Exactly solvable pieces for the spin-1/2 Heisenberg model on the ruby lattice, J = (1, 1/4)

Spins 1/2 sit on the infinite ruby lattice (3.4.6.4). Its 2D cell has six sites (A1 to A6), and A4(0,1) is A4 shifted by (0,1) cells. Each cell's twelve bonds form two symmetry classes:
class 1, J₁ = 1: A1–A3, A1–A6, A2–A4, A2–A5, A3–A6, A4–A5 (making triangles)
class 2, J₂ = 1/4: A1–A2, A1–A4(0,1), A2–A3(−1,0), A3–A5(0,1), A4–A6(−1,0), A5–A6 (making hexagons)
H = Σ J Sᵢ·Sⱼ counts each bond once, with ħ = 1. Bound the ground-state energy per site, e.

Decimal bounds are rounded outwards (lower ones down, upper ones up). Gaps and percentages come from the printed numbers.

Let cₖ be the mean of ⟨S·S⟩ over class k. The classes have 1 and 1 bonds per site, so e = c₁ + (1/4)c₂. An operator inequality on a small piece, averaged over its symmetry copies, constrains c₁ and c₂ in any state. Minimizing e under such constraints gives a lower bound. A piece's sites are numbered as listed, and a sum of spins shares its letter with its quantum number.

Single bonds allow −3/4 ≤ c₁, c₂ ≤ 1/4, so e ≥ −15/16, with the optimum c = (−3/4, −3/4).

Stars.
(a) On the two-arm star {A1, A3, A6}, K = S₂+S₃ and T = S₁+K give S₁·K = (1/2)T(T+1) − (1/2)K(K+1) − 3/8, with minimum −1 at (K, T) = (1, 1/2) (next 0 at (0, 1/2), then 1/2 at (1, 3/2)). Its two bonds of class 1 give 2c₁ ≥ −1, which the last optimum's −3/2 violates.
(b) On the three-arm star {A1, A2, A3, A6}, K = S₂+S₃+S₄ and T = S₁+K give S₁·K = (1/2)T(T+1) − (1/2)K(K+1) − 3/8, with minimum −5/4 at (K, T) = (3/2, 1) (next −3/4 at (1/2, 0), then 1/4 at (1/2, 1)). Its bonds 1–3, 1–4 (class 1) and 1–2 (class 2) give 2c₁ + c₂ ≥ −5/4, which the last optimum's −9/4 violates.
By (a) and (b), e = (1/4)(2c₁) + (1/4)(2c₁ + c₂) ≥ −1/4 − 5/16 = −9/16, now at c = (−1/2, −1/4).

Simplices.
(c) On the triangle {A1, A3, A6}, T = S₁+S₂+S₃ gives S₁·S₂ + S₁·S₃ + S₂·S₃ = (1/2)T(T+1) − 9/8, with minimum −3/4 at T = 1/2 (next 3/4 at 3/2). Its three bonds of class 1 give 3c₁ ≥ −3/4, which the last optimum's −3/2 violates.
The new optimum also rests on a piece of an earlier kind.
(d) The two-arm star {A1, A2, A4(0,1)} has the levels of (a). Its two bonds of class 2 give 2c₂ ≥ −1, which the last optimum's −1/2 satisfies.
By (d) and (c), e = (1/8)(2c₂) + (1/3)(3c₁) ≥ −1/8 − 1/4 = −3/8, now at c = (−1/4, −1/2).

Complete multipartite pieces gain nothing, as c = (−1/4, −1/2) still satisfies the one inequality kept for these pieces: 2c₁ + 2c₂ ≥ −2, from equal weights on the square {A1, A5, A2, A6} (opposite corners first).

Pieces with weighted inner bonds.
(e) On the 5-site piece {A1, A2, A4(0,1), A3, A6}, K = S₄+S₅, L = S₂+S₃+K and T = S₁+L give 2S₁·L + S₄·S₅ = T(T+1) − L(L+1) + (1/2)K(K+1) − 3/2, with minimum −11/4 at (K, L, T) = (0, 1, 1/2) and (1, 2, 3/2) (next −7/4 at (1, 1, 1/2)). Its bonds 1–4, 1–5, 4–5 (class 1) and 1–2, 1–3 (class 2), counted with their weights, give 5c₁ + 4c₂ ≥ −11/4, which the last optimum's −13/4 violates.
By (c) and (e), e = (11/48)(3c₁) + (1/16)(5c₁ + 4c₂) ≥ −11/64 − 11/64 = −11/32, now at c = (−1/4, −3/8).

Trial states give upper bounds.
Point the spins in a plane, with A1 at 0°, A2 at 180°, A3 at 120°, A4 at 300°, A5 at 60°, A6 at 240°, and turn them by 120° and 240° per cell along the two axes. Then c₁ = (1/4)cos 120° and c₂ = (1/4)cos 180°, so e ≤ −3/16 = −0.1875.
Put A2 and A6 down and A1, A3, A4 and A5 up, reversing with each step along the second axis. Then 4 of 6 and 6 of 6 bonds are antiparallel, so c = (−1/12, −1/4) and e ≤ −7/48 < −0.1458.
On each antiparallel bond of class 1, with i up and j down, now apply exp(−2iθ SˣᵢSʸⱼ), and write s = sin θ, u = cos θ. These gates commute, and a partner of spin S shortens a site's mean spin by u^(2S). Summing 2S over a site's partners gives m = 1 (A1, A3, A4, A5) and 2 (A2, A6). With g = uᵐ⁻¹, a gated bond's ⟨S·S⟩ is multiplied by gᵢgⱼ + s(gᵢ + gⱼ), and any other's by u^(2S) for each partner that its ends don't share:
  c₁ = 1/12 − (1/6)u − (1/6)s − (1/6)su
  c₂ = −(1/12)u² − (1/6)u³
At s = 0.62, c ≈ (−0.2318, −0.1318) and e ≤ −0.2647.
Or isolate the bond {A1, A2} and the bonds {A3, A6} and {A4, A5}, repeated in every cell. Rotation-averaged ground states make all other bonds vanish. So e ≤ (−3/16 − 2 × 3/4)/6 = −9/32 = −0.28125.

Each row keeps the pieces above it, except in the last column. Gaps run from the exact fractions above to the −9/32 of the product of pieces, relative to its magnitude.
pieces added | inequalities kept for these pieces (the strongest for each left side) | e ≥ | gap | e ≥ from these and single bonds
single bonds | 4 | −0.9375 | 233% | −0.9375
stars | 5 | −0.5625 | 100% | −0.5625
simplices | 1 | −0.3750 | 33% | −0.4375
complete multipartite pieces | 1 | −0.3750 | 33% | −0.8125
pieces with weighted inner bonds | 5 | −0.3438 | 22% | −0.4875
The last column also rests on:
  5c₁ + 2c₂ ≥ −9/4, from weights 2 (1–2, 1–3, 1–4) and 1 (3–4) on the tailed triangle {A1, A2, A3, A6}
  for simplices, e = (1/4)c₂ + (1/3)(3c₁) ≥ −3/16 − 1/4 = −7/16
  for complete multipartite pieces, e = (3/4)c₁ + (1/8)(2c₁ + 2c₂) ≥ −9/16 − 1/4 = −13/16
  for pieces with weighted inner bonds, e = (3/20)(−c₂) + (1/5)(5c₁ + 2c₂) ≥ −3/80 − 9/20 = −39/80
Of the inequalities kept in all rows together, five aren't printed above, as no bound in the table needs them.

So −0.3438 ≤ e ≤ −0.2812. The product of pieces, with c = (−1/4, −1/8), leaves slack 0 in (c) and 1 in (e). Multiplied by 11/48 and 1/16, that is 0% and 100% of the gap of 1/16. With e ≤ −9/32, single bonds and the lettered inequalities force −0.250 ≤ c₁ ≤ −0.159; −0.489 ≤ c₂ ≤ −0.125.

Varying J₂ alone needs no new inequality. The bound is then a broken line:
J₂ | optimal c | e ≥
0 to 4/5 | (−1/4, −3/8) | −1/4 − (3/8)J₂
4/5 to 2 | (−3/20, −1/2) | −3/20 − (1/2)J₂